Sums of squares for the XXZ chain with three-spin hopping

Each site n ∈ ℤ has a spin ½, with Pauli matrices Xₙ, Yₙ, Zₙ, and

H = Σₙ [XₙXₙ₊₁ + YₙYₙ₊₁ + 0.25 (XₙZₙ₊₁Xₙ₊₂ + YₙZₙ₊₁Yₙ₊₂) − ZₙZₙ₊₁].

Bound the ground-state energy per site, e, by writing H as a constant plus squares.

Bounds are rounded outwards (lower ones down, upper ones up). Gaps come from the printed numbers.

Term by term, e ≥ −3.5. Anticommuting terms do better: (0.25X₁Z₂X₃ + X₂X₃ + Y₃Y₄ + 0.25Y₃Z₄Y₅)² = 2.125, which leaves −Z₁Z₂, so e ≥ −1 − √2.125 ≥ −2.458.

A square A†A has a nonnegative mean, and a Pauli string's lies in [−1, 1]. Write ≃ for equality once summed over translates.
A = 1 + X₁X₂ + Y₁Y₂ − Z₁Z₂ has A†A = 4 + 4X₁X₂ + 4Y₁Y₂ − 4Z₁Z₂.
The summand of H is then ≃ 0.25 A†A − 1 + 0.25 X₁Z₂X₃ + 0.25 Y₁Z₂Y₃, so e ≥ −1 − 0.25 − 0.25 = −1.5.

A better choice:
B = 1 + X₁X₂ + Y₁Y₂ − Z₁Z₂ has B†B = 4 + 4X₁X₂ + 4Y₁Y₂ − 4Z₁Z₂.
C = 4 + 2X₂X₃ − 2Z₂Z₃ + Y₃Y₄ + 2X₁Z₂X₃ + 2Y₃Z₄Y₅ has C†C = 33 + 16X₂X₃ + 8Y₂Y₃ − 16Z₂Z₃ + 8Y₃Y₄ + 16X₁Z₂X₃ + 16Y₃Z₄Y₅ ≃ 33 + 16X₁X₂ + 16Y₁Y₂ − 16Z₁Z₂ + 16X₁Z₂X₃ + 16Y₁Z₂Y₃.
The summand of H is then ≃ 0.1875 B†B + 0.015625 C†C − 1.265625, so e ≥ −1.265625.

A better choice:
D = 10 + 5X₂X₃ + 8Y₂Y₃ − 7Z₂Z₃ + 3X₃X₄ − iY₁X₃ + 3Y₁Z₂Y₃ + 3X₃Z₄X₅ has D†D = 266 + 212X₂X₃ + 230Y₂Y₃ − 226Z₂Z₃ + 60X₃X₄ + 30X₂X₄ + 14Y₁Y₂Z₃ + 46Y₁Z₂Y₃ + 60X₃Z₄X₅ + 30X₂Z₄X₅ ≃ 266 + 272X₁X₂ + 230Y₁Y₂ − 226Z₁Z₂ + 30X₁X₃ + 60X₁Z₂X₃ + 14Y₁Y₂Z₃ + 46Y₁Z₂Y₃ + 30X₁Z₃X₄.
E = 6X₂X₃ + 3Y₂Y₃ − 6Z₂Z₃ − 2X₃X₄ + 3iY₁X₃ + 2Y₁Y₃ + 3Z₁Z₃ − 3Y₁Z₂Y₃ − 3X₃Z₄X₅ has E†E = 125 − 12Z₂ + 12Z₃ + 12Y₁Y₂ − 36Z₁Z₂ + 36X₂X₃ + 72Y₂Y₃ − 54Z₂Z₃ − 12X₁X₃ − 24X₂X₄ + 18X₁Z₂X₃ − 18Y₁Y₂Z₃ + 36Y₁Z₂Y₃ − 36X₂Z₄X₅ ≃ 125 + 36X₁X₂ + 84Y₁Y₂ − 90Z₁Z₂ − 36X₁X₃ + 18X₁Z₂X₃ − 18Y₁Y₂Z₃ + 36Y₁Z₂Y₃ − 36X₁Z₃X₄.
The summand of H is then ≃ 0.00331 D†D + 0.0028 E†E − 1.23046 − 0.00112 X₁X₂ + 0.0035 Y₁Y₂ + 0.00006 Z₁Z₂ + 0.0015 X₁X₃ + 0.001 X₁Z₂X₃ + 0.00406 Y₁Y₂Z₃ − 0.00306 Y₁Z₂Y₃ + 0.0015 X₁Z₃X₄, so e ≥ −1.24626, after subtracting the sizes of the leftover strings.

Matrix-product states of bond dimension χ give e ≤ −1.130 (χ = 2) and −1.135 (χ = 4 to 32). From its unrounded means, the best has ⟨D†D⟩ = 14.2 and ⟨E†E⟩ = 16.3. With their weights these contribute 0.047 + 0.046 = 0.093 to its excess of about 0.111 over −1.24626, and the leftover strings the rest. The best product state found has −1.0962, which puts the correlation energy at about 0.0388. Gaps to −1.135 below are fractions of that.

A semidefinite program finds the best squares built from all strings, of limited length, in a window of sites, with leftover terms of H bounded by their size:

most factors | most sites spanned | window | strings | e ≥ | gap | time
1 | 1 | 4 | 13 | −3.5 | 61× | 0.02 s
1 | 1 | 12 | 37 | −3.5 | 61× | 0.03 s
2 | 2 | 4 | 40 | −1.25001 | 296% | 0.03 s
2 | 2 | 10 | 112 | −1.174 | 101% | 0.1 s
2 | 3 | 6 | 100 | −1.176 | 106% | 0.1 s
3 | 3 | 4 | 112 | −1.25001 | 296% | 0.08 s
3 | 3 | 6 | 208 | −1.168 | 85% | 0.9 s
2 | 3 | 10 | 184 | −1.158 | 59% | 0.6 s
3 | 3 | 8 | 304 | −1.159 | 62% | 5 s
3 | 4 | 6 | 397 | −1.168 | 85% | 4 s

So −1.158 ≤ e ≤ −1.135. The lower bound comes from the row (2, 3, 10), by a separate certificate that is not printed. The row (2, 3, 10) falls from −1.158 to −1.165 when the squares may not use XₙXₙ₊₁ anywhere, −1.165 without YₙYₙ₊₁, −1.164 without Zₙ, −1.163 without YₙXₙ₊₁, −1.163 without XₙYₙ₊₁, −1.163 without the identity, −1.163 without ZₙZₙ₊₁ and −1.162 without YₙXₙ₊₂. Other strings, which it uses no more than these, were not tested.

uncertified mean | best row's optimum | trial state
XₙXₙ₊₁ | −0.423 | −0.419
YₙYₙ₊₁ | −0.423 | −0.392
XₙZₙ₊₁Xₙ₊₂ | −0.338 | −0.307
YₙZₙ₊₁Yₙ₊₂ | −0.338 | −0.285
ZₙZₙ₊₁ | 0.144 | 0.176
XₙXₙ₊₂ | 0.397 | 0.392
YₙYₙ₊₁Zₙ₊₂ | 0.344 | 0.299
XₙZₙ₊₂Xₙ₊₃ | 0.286 | 0.264